Bounds on the strength of the ¹A₁ → ¹B₁ line of FCP

FCP is linear, in the order F–C–P along z. It has F–C = 1.28 Å and C–P = 1.55 Å. Ĥ is the Coulomb Hamiltonian of 16 electrons (14 more are frozen) in 11 orbitals: 6σ² 7σ² 8σ² 2π⁴ 9σ² 3π⁴ of Hartree–Fock (RHF) in cc-pVDZ, and the lowest 3 of the 4 virtual combinations closest to the STO-3G space. Its rounded integrals define a finite-basis problem, not the continuum one. Energies are in mEh, with totals counted from E(RHF) = −477.965 Eh. The Fock levels are 6σ −1717 (83% on F), 7σ −991 (47% on C), 8σ −847 (59% on F), 2π −760 (89% on F), 9σ −521 (84% on P), 3π −382 (53% on P), 4π 198 (49% on C) and 10σ 371 (48% on C). Percentages are uncertified weights of orbitals on atoms and, below, of vectors in excitations i → a of the RHF determinant (only the largest are listed). The active orbitals are then relaxed to minimize the mean energy of the two states below (CASSCF), and keep their names.

ψ₀ is the lowest of 2377 ¹A₁ states and ψ₁ the lowest of 2250 ¹B₁ states (in C₂v), ω above it. In the full point group, either may be one component of a degenerate level. Bound T = |⟨ψ₁|Σx|ψ₀⟩|, with the sum over electrons, in bohr, and this component's oscillator strength f = ⅔ωT² (ω in Eh), given sharp floors under the next level of each symmetry. The trial pairs φ₀, φ₁ start from the determinant with RHF's occupations and its best combination of single excitations (rank 0/1), and are improved by configuration interaction up to the given excitation ranks. Bounds are rounded outwards. Widths are taken from the printed bounds; other table entries, intermediate steps and diagnostics use unrounded values.

As an exception, the bounds on f come from the printed ones on T and ω. The sines s₀ and s₁ and the margin e are rounded up, and the percentage after “at least” down.

ψ₁ is 78% 9σ → 4π and 13% 9σ 3π → 4π². The second levels, rounded down and proved by untimed Cholesky factorizations, are β = 123 for ¹A₁ (94% 3π → 4π) and 398 for ¹B₁ (55% 9σ 3π → 4π²). Filling the highest eigenvalues of x in these orbitals, 1.14, 0.84, 0.58, 0, 0, 0, 0 and 0, with 16 electrons gives ‖Σx‖ ≤ 5.2.

A trial state with mean energy E and spread σ is within an angle tan θ ≤ σ/(β − E) of its target; call the resulting sines s₀ and s₁. Let t = |⟨φ₁|Σx|φ₀⟩|, and let Δ_j = √(‖Σx φ_j‖² − t²) be the size of whatever else the operator makes of φ_j. Splitting each ψ along and across its φ, Cauchy–Schwarz puts T within e = s₁Δ₀ + s₀Δ₁ + s₀s₁‖Σx‖ of t cos θ₀ cos θ₁.

At rank 4/5, tan θ₀ ≤ 30.53/(123 + 111.46) and tan θ₁ ≤ 29.28/(398 − 226.80), so s₀ = 0.130 and s₁ = 0.169. There t = 1.081, Δ₀ = 0.717 (51% 8σ → 4π and 15% 9σ 3π → 4π²) and Δ₁ = 1.15 (70% 9σ² → 4π² and 7.3% 7σ 9σ → 4π²). So e = 0.169×0.717 + 0.130×1.15 + 0.130×0.169×5.2 ≈ 0.39, and T lies between 0.9774×1.081 − e and 1.081 + e, in [0.67, 1.47]. Temple's corrections σ²/(β − E) are 3.98 and 5.01, which put ω in [333.2, 342.3] about E₁ − E₀ = 338.27.
trial pair | dimensions | ms | t | Δ₀ | Δ₁ | s₀ | s₁ | T | ω | f
rank 0/1 | 1/6 | 0.5 | 1.150 | 0.731 | 1.33 | 0.963 | 0.999 | [0, 8.2] | [−6290, 1805] | ≤ 81
rank 2/3 | 97/428 | 15 | 1.099 | 0.709 | 1.19 | 0.555 | 0.711 | [0, 4.4] | [183, 443] | [0, 5.8]
rank 3/4 | 449/1206 | 270 | 1.081 | 0.723 | 1.16 | 0.472 | 0.395 | [0, 2.9] | [301, 399] | [0, 2.3]
rank 4/5 | 1281/1962 | 1300 | 1.081 | 0.717 | 1.15 | 0.130 | 0.169 | [0.67, 1.47] | [333.2, 342.3] | [0.09, 0.50]
rank 5/6 | 2049/2250 | 2900 | 1.081 | 0.717 | 1.15 | 0.0782 | <10⁻⁷ | [0.98, 1.18] | [338.1, 339.7] | [0.216, 0.316]

At rank 4/5, 39% of e comes from the lower state's angle alone; the upper state is 171 below its β, and the lower one 234. At rank 5/6, where one trial state is all but exact, T's interval, of first order in the errors, is 19% of its middle wide, while ω's, of second order, is 0.47%. This space has no diffuse or outer correlating orbitals, so the real line can lie far from the model's. The starting pair gives f = 0.322, at least 1.8% too high.

Varying F–C, with new orbitals, rank 5/6 gives (omitting any geometry where the exact T or ω is too small, or ψ₁ is far from the starting φ₁):
F–C | upper state | s₀ | s₁ | T | ω
1.10 Å | 58% 9σ → 4π and 22% 3π → 10σ | 0.0586 | <10⁻⁷ | [0.58, 0.73] | [336.49, 337.33]
1.28 Å | 78% 9σ → 4π and 13% 9σ 3π → 4π² | 0.0782 | <10⁻⁷ | [0.98, 1.18] | [338.1, 339.7]
1.50 Å | 71% 3π → 10σ | 0.0810 | <10⁻⁷ | [0.14, 0.39] | [236.8, 238.5]
1.70 Å | 52% 3π → 10σ and 23% 2π → 10σ | 0.110 | <10⁻⁷ | [0.02, 0.36] | [163.7, 166.8]

So T is higher at 1.28 Å than at any other value shown. The energy ω is higher at 1.28 Å than at any other value shown.